Which occupied and virtual blocks of T1 and T2 matter: 6 electrons in 6 orbitals of the ethylenechloronium ion with its C2–H6 and C2–H7 bonds stretched to 1.50 Å

The ethylenechloronium ion (C₂H₄Cl⁺, SMILES C1C[Cl+]1, with its heavy atoms numbered from the left), with its C2–H6 and C2–H7 bonds stretched from 1.09 to 1.50 Å. Bond lengths in Å: C2–Cl 1.80. We keep 6 electrons in 6 localized RHF/6-31G orbitals, and freeze the other 26. Filled in the mean field: 1 = σ(C2–H7), 2 = p(Cl), 3 = σ(C2–H6). Empty: 4 = σ*(C2–H6), 5 = σ*(C2–H7), 6 = σ*(C2–Cl).

H = Σ h_pq E_pq + ½ Σ (pq|rs)(E_pq E_rs − δ_qr E_ps), where E_pq = a_p†a_q + b_p†b_q, and a and b annihilate up and down electrons. Our bounds are for this finite model, defined by these rounded integrals, with h_pq = h_qp, (pq|rs) = (qp|rs) = (rs|pq) and all others zero. Repulsion integrals under 15 were replaced by their mean field. All energies are in millihartree.
h11 = −2646, h22 = −2327, h33 = −2646, h44 = −2064, h55 = −2064, h66 = −2318, h12 = 59, h13 = −135, h14 = −39, h15 = −317, h16 = −48, h23 = 59, h24 = 42, h25 = 42, h26 = 212, h34 = −317, h35 = −39, h36 = −48, h45 = −42, h46 = −25, h56 = −25
(11|11) = 589, (11|22) = 260, (11|33) = 363, (11|44) = 341, (11|55) = 555, (11|66) = 411, (22|22) = 481, (22|33) = 260, (22|44) = 245, (22|55) = 245, (22|66) = 391, (33|33) = 589, (33|44) = 555, (33|55) = 341, (33|66) = 411, (44|44) = 586, (44|55) = 320, (44|66) = 380, (55|55) = 586, (55|66) = 380, (66|66) = 530
(13|13) = 17, (14|14) = 17, (15|15) = 159, (16|16) = 31, (26|26) = 56, (34|34) = 159, (35|35) = 17, (36|36) = 31, (46|46) = 21, (56|56) = 21
(11|13) = 20, (11|15) = 35, (11|25) = −21, (11|26) = −64, (11|34) = 94, (11|35) = 28, (11|46) = −20, (22|15) = 47, (22|16) = 24, (22|26) = 44, (22|34) = 47, (22|36) = 24, (22|46) = 16, (22|56) = 16, (33|13) = 20, (33|14) = 28, (33|15) = 94, (33|24) = −21, (33|26) = −64, (33|34) = 35, (33|56) = −20, (44|14) = 27, (44|15) = 88, (44|24) = −24, (44|26) = −57, (44|34) = −29, (44|35) = −15, (44|56) = −15, (55|14) = −15, (55|15) = −29, (55|25) = −24, (55|26) = −57, (55|34) = 88, (55|35) = 27, (55|46) = −15, (66|13) = 18, (66|15) = 117, (66|26) = −46, (66|34) = 117, (66|45) = −20
(13|15) = 17, (13|34) = 17, (15|26) = −28, (15|34) = 44, (16|36) = 16, (16|56) = 23, (26|34) = −28, (36|46) = 23

We want the energy E of the lowest singlet to within 0.15, using only some blocks of the three-index conditions. A block takes each factor from one class of the mean field's orbitals: occupied (o), {1,2,3}; virtual (v), {4,5,6}. The variational 2-RDM (two-electron reduced density matrix) lower bound, or bootstrap, is a semidefinite program. Its unknowns are the one- and two-body moments (expectation values), and it minimizes ⟨H⟩ under conditions that the true state meets. The moments that it finds, the minimizer, need not be those of any state. They can be taken real, and averaged over spin rotations. We start with the sum rules ⟨N⟩ = 6, ⟨E_pq N⟩ = 6⟨E_pq⟩ and ⟨S²⟩ = 0, and with ⟨O†O⟩ ≥ 0 for every O that removes two electrons (the P condition), adds two (Q) or moves one (G). At each step we try further conditions, shortlist them, and from that list keep the cheapest that meets the target, or else the cheapest that gains at least nine tenths as much as the best. A new block can be a matrix of its own, or share one with other blocks, which adds the entries between them. If it joins the last matrix that we kept, we count only the rise in cost.

For orbital 1, say, α1 = a1†a1, β1 = b1†b1, α1′ = 1 − α1, n1 = E11, m1 = 2 − n1, S1 is its spin, and z1 and d1 project on zero and double occupation. A configuration lists the number of electrons in each orbital. The upper bound comes from a trial state, here the lowest singlet eigenvector, at −10142.749. Its main configurations, with their weights rounded down, are 222000 94.2%, 220200 2.2%, 022020 2.2%, 202002 0.25%, 121110 0.17%, 211101 0.12%. Numbers are computed in floating point unless they are called proved. Proved bounds are rounded outwards. Unproved energies and gains can be off by 1 in their last digit, as we round them so that they add up. Working uses the printed numbers, an expectation value given without working uses the unrounded moments, and a 0 may be a small number rounded.

Step 1. P, Q and G give −10146.830, which leaves a gap of 4.081. We show a few of the moments, rounded, in units of 10⁻⁴. We mostly pick ones that differ a lot from the trial state's, or that a test below depends on.
moment | meaning | trial state | minimizer
m1m3 | holes in σ(C2–H7) times holes in σ(C2–H6) | 60 | 257
m1n4 | holes in σ(C2–H7) times electrons in σ*(C2–H6) | 63 | 230
m3n4 | holes in σ(C2–H6) times electrons in σ*(C2–H6) | 973 | 1046
m3n5 | holes in σ(C2–H6) times electrons in σ*(C2–H7) | 63 | 230
E31² | a pair from σ(C2–H7) to σ(C2–H6) | 75 | 199
E61² | a pair from σ(C2–H7) to σ*(C2–Cl) | −405 | −693
E61E63 | electrons from σ(C2–H7) to σ*(C2–Cl) and from σ(C2–H6) to σ*(C2–Cl) | −253 | −626
Against the trial state, the minimizer changes the terms of H that move no electrons by +5.83. Among the others, it saves most on moving two electrons from σ(C2–H7) and σ(C2–H6) to σ*(C2–Cl) (−1.19), then a pair from σ(C2–H7) to σ*(C2–Cl) (−0.89), then a pair from σ(C2–H6) to σ*(C2–Cl) (−0.89).
With K = n4 + n5 + n6 electrons excited, ⟨K(K − 1)⟩/⟨K⟩ would be 1 for double excitations alone. It is 1.06 in the trial state and 1.65 in the minimizer, whose excitations come in larger bunches.

To find the numbered tests, we scan thousands of simple three-index inequalities at the minimizer, and pick a few that it breaks, favouring short ones with a large estimated gain.

Erdahl's T2 condition is ⟨O†O + OO†⟩ ≥ 0 for any sum O of products of a creator followed by two annihilators. The three-body terms cancel.
(1) This tests the amplitude for moving two electrons from σ(C2–H7) and σ*(C2–H6) to σ(C2–H6) and σ*(C2–H7) with the T2 operators u = b1†a3b4, v = b3†a1b4 and w = b5†a4b4, writing (u,v) for ⟨u†v + vu†⟩.
(u,u) = ⟨β1′α3β4 + β1α3′β4′⟩ = ⟨½ m3 − ¼ m1m3 + ¼ m1n4 − ¼ m3n4 + ⅓ S1·S3 − ⅓ S1·S4 − ⅓ S3·S4⟩ = ½(563) − ¼(257) + ¼(230) − ¼(1046) + ⅓(−14) − ⅓(12) − ⅓(−23) = 12.25
(v,v) = ⟨α1β3′β4 + α1′β3β4′⟩ = ⟨½ m1 − ¼ m1m3 − ¼ m1n4 + ¼ m3n4 + ⅓ S1·S3 − ⅓ S1·S4 − ⅓ S3·S4⟩ = ½(563) − ¼(257) − ¼(230) + ¼(1046) + ⅓(−14) − ⅓(12) − ⅓(−23) ≈ 420
(w,w) = ⟨α4β4β5′ + α4′β4′β5⟩ = ⟨½ n5 + d4 − ½ n4n5⟩ = ½(547) + 251 − ½(186) = 431.5
(u,v) = ⟨−a3†b3†b1a1⟩ = ⟨−½ E31²⟩ = −½(199) = −99.5
(u,w) = ⟨−a3†b5†b1a4⟩ = ⟨−⅙ E31E54 − ⅓ E51E34⟩ = −⅙(−48) − ⅓(329) ≈ −102
(v,w) = ⟨−a1†b5†b3a4⟩ = ⟨−⅙ E13E54 − ⅓ E53E14⟩ = −⅙(−18) − ⅓(−28) ≈ 12.3
For O = 5u + v + w, (O,O) = 25(12.25) + 420 + 431.5 + 10(−99.5) + 10(−102) + 2(12.3) ≈ −833, which is impossible. The trial state gives 509.

(2) This tests the amplitude for moving two electrons from σ(C2–H7) and σ*(C2–H6) to σ(C2–H6) and σ*(C2–H7) with the T2 operators u = E14a3, v = E54a4 and w = E31a4.
(u,u) = ⟨m3 − ½ m1m3 + ½ m1n4 − ½ m3n4 − 2 S1·S4⟩ = 563 − ½(257) + ½(230) − ½(1046) − 2(12) = 2.5
(v,v) = ⟨½ n5 + d4 − ½ n4n5⟩ = ½(547) + 251 − ½(186) = 431.5
(w,w) = ⟨m1 − ½ m1m3 − ½ m1n4 + ½ m3n4 − 2 S1·S3⟩ = 563 − ½(257) − ½(230) + ½(1046) − 2(−14) = 870.5
(u,v) = ⟨−½ E31E54 − ½ E51E34⟩ = −½(−48) − ½(329) = −140.5
(u,w) = ⟨−½ E31²⟩ = −½(199) = −99.5
(v,w) = ⟨½ E13E54⟩ = ½(−18) = −9
For O = 7u + 2v + w, (O,O) = 49(2.5) + 4(431.5) + 870.5 + 28(−140.5) + 14(−99.5) + 4(−9) = −2644, which is impossible. The trial state gives 2095.

T1 is like T2, but for products of three annihilators.
A condition's cost is its number of Lagrange multipliers: one for an equation or inequality, and r(r + 1)/2 for each spin block with r rows, which makes 2034 for P, Q and G. Its least eigenvalue is that of its matrix at the current minimizer, in the moments' units, with a row for each distinct product of operators. Its gain is the rise in the bound when we add it and solve again.
condition | cost | least eigenvalue | gain
T1 on ooo | 37 | 9474 | 0.000
T1 on oov | 423 | −50 | 0.909
T1 on ovv | 423 | −44 | 1.100
T1 on vvv | 37 | 9463 | 0.000
T2 on o†oo | 423 | −17 | 0.026
T2 on o†ov | 1863 | −60 | 1.094
T2 on o†vv | 423 | 9452 | 0.000
T2 on v†oo | 423 | 9449 | 0.000
T2 on v†ov | 1863 | −54 | 0.672
T2 on v†vv | 423 | −1.7 | 0.001
We keep T1 on ovv, and the gap falls to 2.981.

Step 2.
moment | meaning | trial state | minimizer
m1m3 | holes in σ(C2–H7) times holes in σ(C2–H6) | 60 | 188
m2n6 | holes in p(Cl) times electrons in σ*(C2–Cl) | 148 | 239
n4n6 | electrons in σ*(C2–H6) times electrons in σ*(C2–Cl) | 21 | 138
n5n6 | electrons in σ*(C2–H7) times electrons in σ*(C2–Cl) | 21 | 138
E61E63 | electrons from σ(C2–H7) to σ*(C2–Cl) and from σ(C2–H6) to σ*(C2–Cl) | −253 | −550
⟨K(K − 1)⟩/⟨K⟩ is 1.55, against 1.06 in the trial state.

(3) This tests the amplitude for moving a pair from σ(C2–H7) to σ(C2–H6) with the T2 operators u = b3†a1a5, v = b5†a1a5 and w = b1†a3a5.
(u,u) = ⟨α1β3′α5 + α1′β3α5′⟩ = ⟨½ m1 − ¼ m1m3 − ¼ m1n5 + ¼ m3n5 + ⅓ S1·S3 + ⅓ S1·S5 + ⅓ S3·S5⟩ = 10
(v,v) = ⟨α1α5β5′ + α1′α5′β5⟩ = ⟨½ n5 − d5 + ⅔ S1·S5⟩ = 5
(w,w) = ⟨β1′α3α5 + β1α3′α5′⟩ = ⟨½ m3 − ¼ m1m3 + ¼ m1n5 − ¼ m3n5 + ⅓ S1·S3 + ⅓ S1·S5 + ⅓ S3·S5⟩ = 439
(u,v) = ⟨b5†b3α1′ − b5†b3α5⟩ = ⟨−½ E53n5 + ⅓ E53m1 − ⅙ E51E13⟩ = 8
(u,w) = ⟨−a3†b3†b1a1⟩ = ⟨−½ E31²⟩ = −72
(v,w) = ⟨−a3†b5†b1a1⟩ = ⟨−½ E31E51⟩ = 8
For O = 6u − 5v + w, (O,O) = 36(10) + 25(5) + 439 − 60(8) + 12(−72) − 10(8) = −500, which is impossible. The trial state gives 307.

(4) This tests the amplitude for moving two electrons from p(Cl) to σ(C2–H7) and σ(C2–H6) with the T1 operators u = a2b2a6, v = a1b3a6 and w = b1a3a6.
(u,u) = ⟨α2β2α6 + α2′β2′α6′⟩ = ⟨½ n6 + z2 − ½ m2n6⟩ = ½(170) + 37 − ½(239) = 2.5
(v,v) = ⟨α1β3α6 + α1′β3′α6′⟩ = ⟨½ n6 + ¼ m1m3 − ¼ m1n6 − ¼ m3n6 − ⅓ S1·S3 + ⅓ S1·S6 − ⅓ S3·S6⟩ = ½(170) + ¼(188) − ¼(171) − ¼(171) − ⅓(3) + ⅓(−1) − ⅓(−1) = 45.5
(w,w) = ⟨β1α3α6 + β1′α3′α6′⟩ = ⟨½ n6 + ¼ m1m3 − ¼ m1n6 − ¼ m3n6 − ⅓ S1·S3 − ⅓ S1·S6 + ⅓ S3·S6⟩ = ½(170) + ¼(188) − ¼(171) − ¼(171) − ⅓(3) − ⅓(−1) + ⅓(−1) = 45.5
(u,v) = ⟨a1†b3†b2a2⟩ = ⟨½ E12E32⟩ = ½(34) = 17
(u,w) = ⟨−a3†b1†b2a2⟩ = ⟨−½ E12E32⟩ = −½(34) = −17
(v,w) = ⟨−a1†b3†b1a3⟩ = ⟨⅔ S1·S3⟩ = ⅔(3) = 2
For O = 3u − v + w, (O,O) = 9(2.5) + 45.5 + 45.5 − 6(17) + 6(−17) − 2(2) = −94.5, which is impossible. The trial state gives 153.

From here on we list a block on its own only if its least eigenvalue is negative, and among the six lowest for single blocks. We try only a few shared matrices: up to five that add a block to the last matrix that we kept and, from step 3, up to two that pair new blocks of the other type, T1 or T2. Where there are more to choose from, we compare their least eigenvalues, and favour low ones. We solve with 12 conditions, and list 7.
condition | cost | least eigenvalue | gain
T1 on oov | 423 | −17 | 0.178
T2 on o†oo | 423 | −2.8 | 0.001
T2 on o†ov | 1863 | −13 | 0.249
T2 on v†ov | 1863 | −3.5 | 0.014
T1 on ovv and ooo in one matrix | 262 | −21 | 0.732
T1 on ovv and oov in one matrix | 1233 | −24 | 1.104
T1 on ovv and vvv in one matrix | 262 | −6.1 | 0.208
The last addition has cut the gain of T2 on v†ov from 0.672 to 0.014. We keep T1 on ovv and oov in one matrix, and the gap falls to 1.877.

Step 3.
moment | meaning | trial state | minimizer
m1m3 | holes in σ(C2–H7) times holes in σ(C2–H6) | 60 | 157
m1n6 | holes in σ(C2–H7) times electrons in σ*(C2–Cl) | 46 | 131
m3n6 | holes in σ(C2–H6) times electrons in σ*(C2–Cl) | 46 | 131
E41E53 | electrons from σ(C2–H7) to σ*(C2–H6) and from σ(C2–H6) to σ*(C2–H7) | 527 | 649
E61E63 | electrons from σ(C2–H7) to σ*(C2–Cl) and from σ(C2–H6) to σ*(C2–Cl) | −253 | −449
⟨K(K − 1)⟩/⟨K⟩ is 1.39, against 1.06 in the trial state.

We solve with 12 conditions, and list 6.
condition | cost | least eigenvalue | gain
T2 on o†ov | 1863 | −3.9 | 0.056
T2 on v†ov | 1863 | −0.56 | 0.002
T1 on ovv, oov and ooo in one matrix | 487 | −13 | 0.643
T1 on ovv, oov and vvv in one matrix | 487 | −17 | 0.757
T2 on o†ov and v†oo in one matrix | 3987 | −12 | 0.519
T2 on o†vv and v†ov in one matrix | 3987 | −11 | 0.149
We keep T1 on ovv, oov and vvv in one matrix, and the gap falls to 1.120.

Step 4.
moment | meaning | trial state | minimizer
n6 | electrons in σ*(C2–Cl) | 118 | 140
m1n6 | holes in σ(C2–H7) times electrons in σ*(C2–Cl) | 46 | 78
m3n6 | holes in σ(C2–H6) times electrons in σ*(C2–Cl) | 46 | 78
E62² | a pair from p(Cl) to σ*(C2–Cl) | −1033 | −1090
E51E43 | electrons from σ(C2–H7) to σ*(C2–H7) and from σ(C2–H6) to σ*(C2–H6) | −846 | −949
Against the trial state, the minimizer changes the terms of H that move no electrons by +2.45. Among the others, it saves most on moving two electrons from σ(C2–H7) and σ(C2–H6) to σ*(C2–H6) and σ*(C2–H7) (−0.91), then a pair from p(Cl) to σ*(C2–Cl) (−0.32), then a pair from σ(C2–H7) to σ*(C2–Cl) (−0.31).

We solve with 10 conditions, and list 4.
condition | cost | least eigenvalue | gain
T2 on o†ov | 1863 | −2.0 | 0.015
T1 on ovv, oov, vvv and ooo in one matrix | 552 | −5.7 | 0.212
T2 on o†ov and v†oo in one matrix | 3987 | −5.6 | 0.082
T2 on o†oo and o†ov in one matrix | 3987 | −4.9 | 0.070
We keep T1 on ovv, oov, vvv and ooo in one matrix, and the gap falls to 0.908.

Step 5.
moment | meaning | trial state | minimizer
n6 | electrons in σ*(C2–Cl) | 118 | 136
m1n6 | holes in σ(C2–H7) times electrons in σ*(C2–Cl) | 46 | 73
m3n6 | holes in σ(C2–H6) times electrons in σ*(C2–Cl) | 46 | 73
E62² | a pair from p(Cl) to σ*(C2–Cl) | −1033 | −1091
E51E43 | electrons from σ(C2–H7) to σ*(C2–H7) and from σ(C2–H6) to σ*(C2–H6) | −846 | −968

We solve with 8 conditions, and list 3.
condition | cost | least eigenvalue | gain
T2 on o†ov | 1863 | −0.61 | 0.003
T2 on o†oo and o†ov in one matrix | 3987 | −3.1 | 0.037
T2 on o†ov and v†ov in one matrix | 7371 | −2.5 | 0.054
We keep T2 on o†ov and v†ov in one matrix, and the gap falls to 0.854.

Step 6.
moment | meaning | trial state | minimizer
n6 | electrons in σ*(C2–Cl) | 118 | 132
m1n6 | holes in σ(C2–H7) times electrons in σ*(C2–Cl) | 46 | 66
m3n6 | holes in σ(C2–H6) times electrons in σ*(C2–Cl) | 46 | 66
E62² | a pair from p(Cl) to σ*(C2–Cl) | −1033 | −1083
E51E43 | electrons from σ(C2–H7) to σ*(C2–H7) and from σ(C2–H6) to σ*(C2–H6) | −846 | −937

We solve with 8 conditions, and list 4.
condition | cost | least eigenvalue | gain
T2 on o†ov, v†ov and o†oo in one matrix | 3825 | −2.0 | 0.090
T2 on o†ov, v†ov and o†vv in one matrix | 3825 | −2.7 | 0.108
T2 on o†ov, v†ov and v†oo in one matrix | 3825 | −2.1 | 0.109
T2 on o†ov, v†ov and v†vv in one matrix | 3825 | −1.4 | 0.047
We keep T2 on o†ov, v†ov and v†oo in one matrix, and the gap falls to 0.745.

Step 7.
moment | meaning | trial state | minimizer
m2 | holes in p(Cl) | 95 | 105
n6 | electrons in σ*(C2–Cl) | 118 | 130
m1n6 | holes in σ(C2–H7) times electrons in σ*(C2–Cl) | 46 | 59
E62² | a pair from p(Cl) to σ*(C2–Cl) | −1033 | −1079
E51E43 | electrons from σ(C2–H7) to σ*(C2–H7) and from σ(C2–H6) to σ*(C2–H6) | −846 | −932
Against the trial state, the minimizer changes the terms of H that move no electrons by +1.50. Among the others, it saves most on moving two electrons from σ(C2–H7) and σ(C2–H6) to σ*(C2–H6) and σ*(C2–H7) (−0.76), then a pair from p(Cl) to σ*(C2–Cl) (−0.26).

We solve with 6 conditions, and list 3.
condition | cost | least eigenvalue | gain
T2 on o†ov, v†ov, v†oo and o†oo in one matrix | 4635 | −3.2 | 0.146
T2 on o†ov, v†ov, v†oo and o†vv in one matrix | 4635 | −2.6 | 0.135
T2 on o†ov, v†ov, v†oo and v†vv in one matrix | 4635 | −1.8 | 0.121
We keep T2 on o†ov, v†ov, v†oo and o†oo in one matrix, and the gap falls to 0.599.

We stop here, at our limit of seven steps.

T2′ extends T2 by letting each of its two squares add its own single annihilators, on any of the same orbitals, to O.
These seven additions cost 18526, and fall short of the target. Leaving out each matrix in turn would lose 0.180 and 0.309. For comparison, P, Q and G would leave 0.908 with all of T1 at a cost of 2695, or 0.088 with all of T2′ at a cost of 30201.

For the conditions that we kept, the Lagrange multipliers write H as a constant plus terms with nonnegative expectation values (a sum-of-squares certificate, too long to print). Rounding them and the trial state, checking in exact arithmetic and rounding the result outwards proves −10143.349 ≤ E ≤ −10142.748.
Evaluating the certificate in the trial state shows where the remaining gap is, rounded so as to add up: 0.031 in P, 0.039 in Q, 0.229 in G, 0.084 in T1 on ovv, oov, vvv and ooo in one matrix and 0.216 in T2 on o†ov, v†ov, v†oo and o†oo in one matrix.